Proving the ground-state spin of a complete bipartite graph of 4 and 4 sites as a site energy varies

The eight sites have one orbital each, and the 16 bonds are 4–5, 1–5, 1–6, 1–7, 1–8, 2–5, 2–6, 2–7, 2–8, 3–5, 3–6, 3–7, 3–8, 4–6, 4–7 and 4–8. The Hamiltonian is H = −t Σ hᵢⱼ + U Σ nᵢ↑nᵢ↓, where hᵢⱼ = Σσ (c†ᵢσ cⱼσ + h.c.) hops along a bond. Here t = 1 and U = 4, so energies are in units of t.

Let H(λ) be this Hamiltonian with the energy of sites 2, 3 and 4 raised by λ. E(S) is the finite model's lowest energy with eight electrons and total spin S. Which spin is lowest at each point of 2 ≤ λ ≤ 6?

Lower bounds are rounded down, intervals where the spin is proved are rounded inwards, and those that contain a crossing outwards. Percentages come from the printed intervals.

Values on a grid prove nothing in between, but each E is a minimum of functions linear in λ, and so is concave. It therefore lies above the chord through any two lower bounds, between their points, and below the straight line ⟨H(λ)⟩ of any one trial state, whose slope is that state's occupation of the shifted sites. The lower bounds below come from verified Cholesky factorizations (the numbers of multiplets are 1764 for S = 0 and 2352 for S = 1; 30 s in all), and the lines from the lowest state at each point, rounded upwards.

λ | E(0) ≥ | line above E(0) | E(1) ≥ | line above E(1) | other spins ≥
2 | 0.5250 | −5.1626 + 2.8439λ | 0.5921 | −5.0734 + 2.8328λ | 0.7343
3 | 3.3278 | −4.9556 + 2.7612λ | 3.3801 | −4.8463 + 2.7422λ | 3.4926
3.2 | 3.8783 | −4.903 + 2.7442λ | 3.9221 | −2.0675 + 1.8718λ | 4.0318
3.5 | 4.4231 | 0.1879 + 1.2101λ | 4.4412 | 1.3257 + 0.8902λ | 4.6182
4 | 4.8596 | 1.5585 + 0.8253λ | 4.8674 | 1.607 + 0.8152λ | 5.4942
4.5 | 5.2548 | 1.8508 + 0.7565λ | 5.2570 | 1.9098 + 0.7439λ | 6.3350
4.8 | 5.4759 | 2.0307 + 0.7178λ | 5.4739 | 2.0996 + 0.7031λ | 6.8237
5 | 5.6169 | 2.1523 + 0.693λ | 5.6119 | 2.2287 + 0.6767λ | 7.1432
5.5 | 5.9485 | 2.4616 + 0.634λ | 5.9343 | 2.5583 + 0.6139λ | 7.9213
6 | 6.2516 | 2.7766 + 0.5792λ | 6.2265 | 2.8928 + 0.5557λ | 8.6719

The lines above E(0) from λ = 2 and 3 meet at λ ≈ 2.503, at a height of 1.9557. The nearest rival chord, under E(1), is at 1.9945 there and clears both ends too, so S = 0 on that whole interval. Between λ = 4 and 3.5, the chord under E(1) minus the line 1.5585 + 0.8253λ above E(0) goes from 0.0077 to −0.00585, which gives S = 0 from 4 down to 3.72. Between λ = 4.8 and 4.5, the chord under E(0) minus the line 2.0996 + 0.7031λ above E(1) goes from 0.00142 to −0.00875, which gives S = 1 from 4.8 down to 4.76. The points were chosen one at a time, each near the middle of a long stretch that was still open. Using every interval's chords and the lines from its two ends, they decide this much:

point added | proved | share of the range left open
2 and 6 | S = 0 on (2, 2.04); S = 1 on (5.98, 6) | 99%
4 | S = 0 on (2, 2.09) and (4, 4.05); S = 1 on (5.83, 6) | 92%
3 | S = 0 on (2, 3.04) and (3.99, 4.05); S = 1 on (5.83, 6) | 68%
5 | S = 0 on (2, 3.04) and (3.99, 4.09); S = 1 on (4.95, 5.11) and (5.69, 6) | 60%
3.5 | S = 0 on (2, 3.08), (3.49, 3.55) and (3.72, 4.09); S = 1 on (4.95, 5.11) and (5.69, 6) | 51%
4.5 | S = 0 on (2, 3.08), (3.49, 3.55), (3.72, 4.16) and (4.42, 4.54); S = 1 on (4.91, 5.11) and (5.69, 6) | 45%
5.5 | S = 0 on (2, 3.08), (3.49, 3.55), (3.72, 4.16) and (4.42, 4.54); S = 1 on (4.91, 6) | 30%
3.2 | S = 0 on (2, 3.24), (3.47, 3.55), (3.72, 4.16) and (4.42, 4.54); S = 1 on (4.91, 6) | 26%
4.8 | S = 0 on (2, 3.24), (3.47, 3.55), (3.72, 4.16) and (4.42, 4.55); S = 1 on (4.76, 6) | 22%

The singlet and the triplet cross somewhere in 4.55 ≤ λ ≤ 4.76. At λ = 4.8 their lines' slopes are 0.7178 and 0.7031, so raising λ favours the triplet.